Handy–Bessis bounds for the well 0.25x⁸ + x⁶ − 4x⁴ + 10x²

A particle on the whole line has H = ½p² + V, with V = 0.25x⁸ + x⁶ − 4x⁴ + 10x² and ħ = m = 1. Bound the lowest level, E₀.

Bounds, including derived ones, are rounded outwards (lower ones down, upper ones up). Widths come from the printed numbers.

The lowest state has no node, so μₜ = ∫xᵗψ dx are the moments of a positive measure. For a test function h, (H − E)h = R with
  R = −0.5h″ + (0.25x⁸ + x⁶ − 4x⁴ + 10x² − E)h.
At E = E₀, ∫Rψ dx = 0. Taking h = xᵗ for even t gives
  0.25μₜ₊₈ + μₜ₊₆ − 4μₜ₊₄ + 10μₜ₊₂ − Eμₜ − 0.5t(t − 1)μₜ₋₂ = 0
With μ₀ = 1, in terms of E, μ₂, μ₄ and μ₆,
  μ₈ = 4E − 40μ₂ + 16μ₄ − 4μ₆
  μ₁₀ = 4 − 16E + 160μ₂ + 4Eμ₂ − 104μ₄ + 32μ₆
  μ₁₂ = −16 + 128E − 1256μ₂ − 16Eμ₂ + 672μ₄ + 4Eμ₄ − 232μ₆
  μ₁₄ = 128 − 928E + 9184μ₂ + 128Eμ₂ − 4932μ₄ − 16Eμ₄ + 1600μ₆ + 4Eμ₆
  μ₁₆ = −928 + 6400E + 16E² − 63232μ₂ − 1088Eμ₂ + 34640μ₄ + 192Eμ₄ − 11280μ₆ − 32Eμ₆

Their Hankel matrix must be positive. For instance,
  μ₄μ₈ − μ₆² = 4Eμ₄ − 40μ₂μ₄ + 16μ₄² − 4μ₄μ₆ − μ₆² ≥ 0
  μ₆μ₁₀ − μ₈² = −16E² + 320Eμ₂ − 128Eμ₄ + 4μ₆ + 16Eμ₆ − 1600μ₂² + 1280μ₂μ₄ − 160μ₂μ₆ + 4Eμ₂μ₆ − 256μ₄² + 24μ₄μ₆ + 16μ₆² ≥ 0
Where that fails, some h has R > 0, which the integral above forbids at E₀. At E = 1,
  h = x⁴ − 2x² + 1.8
  h″ = 12x² − 4
  R = 0.25x¹² + 0.5x¹⁰ − 5.55x⁸ + 19.8x⁶ − 28.2x⁴ + 14x² + 0.2
R is positive, with minimum 0.20 at x = 0. As h > 0 too, the local energy E + R/h exceeds E, and E₀ > 1 (Barta).
At E = 3.3,
  h = x⁶ − 4x⁴ + 6x² − 2.4
  h″ = 30x⁴ − 48x² + 12
  R = 0.25x¹⁴ − 6.5x¹⁰ + 31.4x⁸ − 69.7x⁶ + 67.8x⁴ − 19.8x² + 1.92
R is positive, with minimum 0.16 at x ≈ ±0.449. Here h changes sign at x ≈ ±0.781. Kept only where h < 0, so that hR < 0, the test function is a trial state of energy below E, so E₀ < 3.3.
The table has the best bounds found as more moments are used, each with an exactly checked h. Diagonalization guides the search for E. The interval's width is relative to the first excitation energy, E₁ − E₀ ≈ 3.97.

moments up to | largest parity block | E₀ | width | seconds
x⁸ | 3 | ≥ −0.1 | — | 0.02
x¹⁰ | 3 | ≥ −0.1 | — | 0.02
x¹² | 4 | ≥ 1.2 | — | 0.02
x¹⁴ | 4 | [1.2, 3.0] | 0.45 | 0.03
x¹⁶ | 5 | [1.85, 3.0] | 0.29 | 0.03
x²⁰ | 6 | [2.053, 2.22] | 0.042 | 0.03
x²⁴ | 7 | [2.091, 2.114] | 0.0058 | 0.04
x²⁸ | 8 | [2.0964, 2.0993] | 7.3×10⁻⁴ | 0.05
x³² | 9 | [2.09704, 2.09736] | 8.1×10⁻⁵ | 0.07
x⁴⁰ | 11 | [2.0971201, 2.0971230] | 7.3×10⁻⁷ | 0.1

Any positive factor may multiply both the measure and the test function, which changes the recursion. With moments up to x²⁰, and factors scaled to the diagonalized state's size:

factor | E₀ | width
exp(−0.8x²) | [2.0940, 2.107] | 0.0033
exp(−2x²) | [2.09702, 2.09746] | 1.1×10⁻⁴
exp(−5x²) | [1.77, 2.117] | 0.087
exp(−x⁴) | ≤ 2.33 | —
exp(−3x⁴) | ≤ 2.20 | —
exp(−7x⁴) | ≤ 2.39 | —

With the factor exp(−2x²),
  R = −0.5h″ + 4xh′ + (0.25x⁸ + x⁶ − 4x⁴ + 2x² + 2 − E)h
  0.25μₜ₊₈ + μₜ₊₆ − 4μₜ₊₄ + 2μₜ₊₂ + [2(2t + 1) − E]μₜ − 0.5t(t − 1)μₜ₋₂ = 0
At E = 2.075,
  h = x⁴ − 0.4x² + 5
  h′ = 4x³ − 0.8x
  h″ = 12x² − 0.8
  R = 0.25x¹² + 0.9x¹⁰ − 3.15x⁸ + 8.6x⁶ − 4.875x⁴ + 0.83x² + 0.025
R is positive, with minimum 0.025 at x = 0. Also h > 0, so E₀ > 2.075.
At E = 2.103,
  h = x⁶ − 2.8x⁴ + 1.4x² − 13.7
  h′ = 6x⁵ − 11.2x³ + 2.8x
  h″ = 30x⁴ − 33.6x² + 2.8
  R = 0.25x¹⁴ + 0.3x¹² − 6.45x¹⁰ + 11.175x⁸ − 1.003x⁶ − 1.9116x⁴ + 0.4558x² + 0.0111
R is positive, with minimum 0.011 at x = 0. Here h changes sign at x ≈ ±1.87, so E₀ < 2.103.

moments up to | E₀ with this factor | width | seconds
x⁸ | ≥ 0.6 | — | 0.02
x¹⁰ | [1.85, 2.25] | 0.10 | 0.02
x¹² | [2.081, 2.21] | 0.032 | 0.02
x¹⁴ | [2.081, 2.1016] | 0.0052 | 0.02
x¹⁶ | [2.0955, 2.0983] | 7.1×10⁻⁴ | 0.03
x²⁰ | [2.09702, 2.09746] | 1.1×10⁻⁴ | 0.03
x²⁴ | [2.097102, 2.097141] | 9.8×10⁻⁶ | 0.04
x²⁸ | [2.0971181, 2.0971228] | 1.2×10⁻⁶ | 0.05
x³² | [2.09712050, 2.09712112] | 1.6×10⁻⁷ | 0.06

Perturbation theory about the oscillator 8x², whose lowest state is exp(−2x²), multiplies that state by 1 + h₁ + h₂ + …, with
  h₁ = (−1609x² + 3316x⁴ − 832x⁶ − 128x⁸)/16384
  h₂ = (59940300x² + 170531235x⁴ − 630928200x⁶ + 1075040400x⁸ − 498962688x¹⁰ + 9640960x¹² + 24330240x¹⁴ + 1720320x¹⁶)/56371445760
Its partial sums, of the terms as rounded, compare with the best bounds on E₀ as follows.

order | energy term | sum | (sum − nearer bound)/(E₁ − E₀)
0 and 1 | 34377/16384 ≈ 2.0982056 | 2.0982056 | 2.7×10⁻⁴
2 | ≈ −0.0010633 | 2.0971423 | 5.3×10⁻⁶
3 | ≈ 0.0000146 | 2.0971569 | 9.0×10⁻⁶
4 | ≈ −0.0001278 | 2.0970291 | −2.3×10⁻⁵
5 | ≈ 0.0004973 | 2.0975264 | 1.0×10⁻⁴
6 | ≈ −0.0031122 | 2.0944142 | −6.8×10⁻⁴

Let E* be the lowest level for odd states. With test functions x exp(−2x²) h,
  R = −0.5h″ + (4x − x⁻¹)h′ + (0.25x⁸ + x⁶ − 4x⁴ + 2x² + 6 − E)h
  0.25μₜ₊₈ + μₜ₊₆ − 4μₜ₊₄ + 2μₜ₊₂ + [2(2t + 3) − E]μₜ − 0.5t(t + 1)μₜ₋₂ = 0
  μ₈ = −24 + 4E − 8μ₂ + 16μ₄ − 4μ₆
  μ₁₀ = 108 − 16E − 24μ₂ + 4Eμ₂ − 72μ₄ + 32μ₆
  μ₁₂ = −816 + 128E + 8μ₂ − 16Eμ₂ + 456μ₄ + 4Eμ₄ − 200μ₆
At E = 5.95,
  h = x⁴ + 6
  h′ = 4x³
  h″ = 12x²
  R = 0.25x¹² + x¹⁰ − 2.5x⁸ + 8x⁶ − 7.95x⁴ + 2x² + 0.3
R is positive, with minimum 0.13 at x ≈ ±0.798. Also h > 0, so E* > 5.95.
At E = 6.1,
  h = x⁶ − 2.4x⁴ + 0.4x² − 12.5
  h′ = 6x⁵ − 9.6x³ + 0.8x
  h″ = 30x⁴ − 28.8x² + 0.8
  R = 0.25x¹⁴ + 0.4x¹² − 6.3x¹⁰ + 8.875x⁸ + 5x⁶ − 8.36x⁴ + 2.16x² + 0.05
R is positive, with minimum 0.030 at x ≈ ±0.698. Here h changes sign at x ≈ ±1.84, so E* < 6.1.
Moments up to x³² put E* in [6.065002, 6.0650102], and E* − E₀ in [3.96788088, 3.96788970].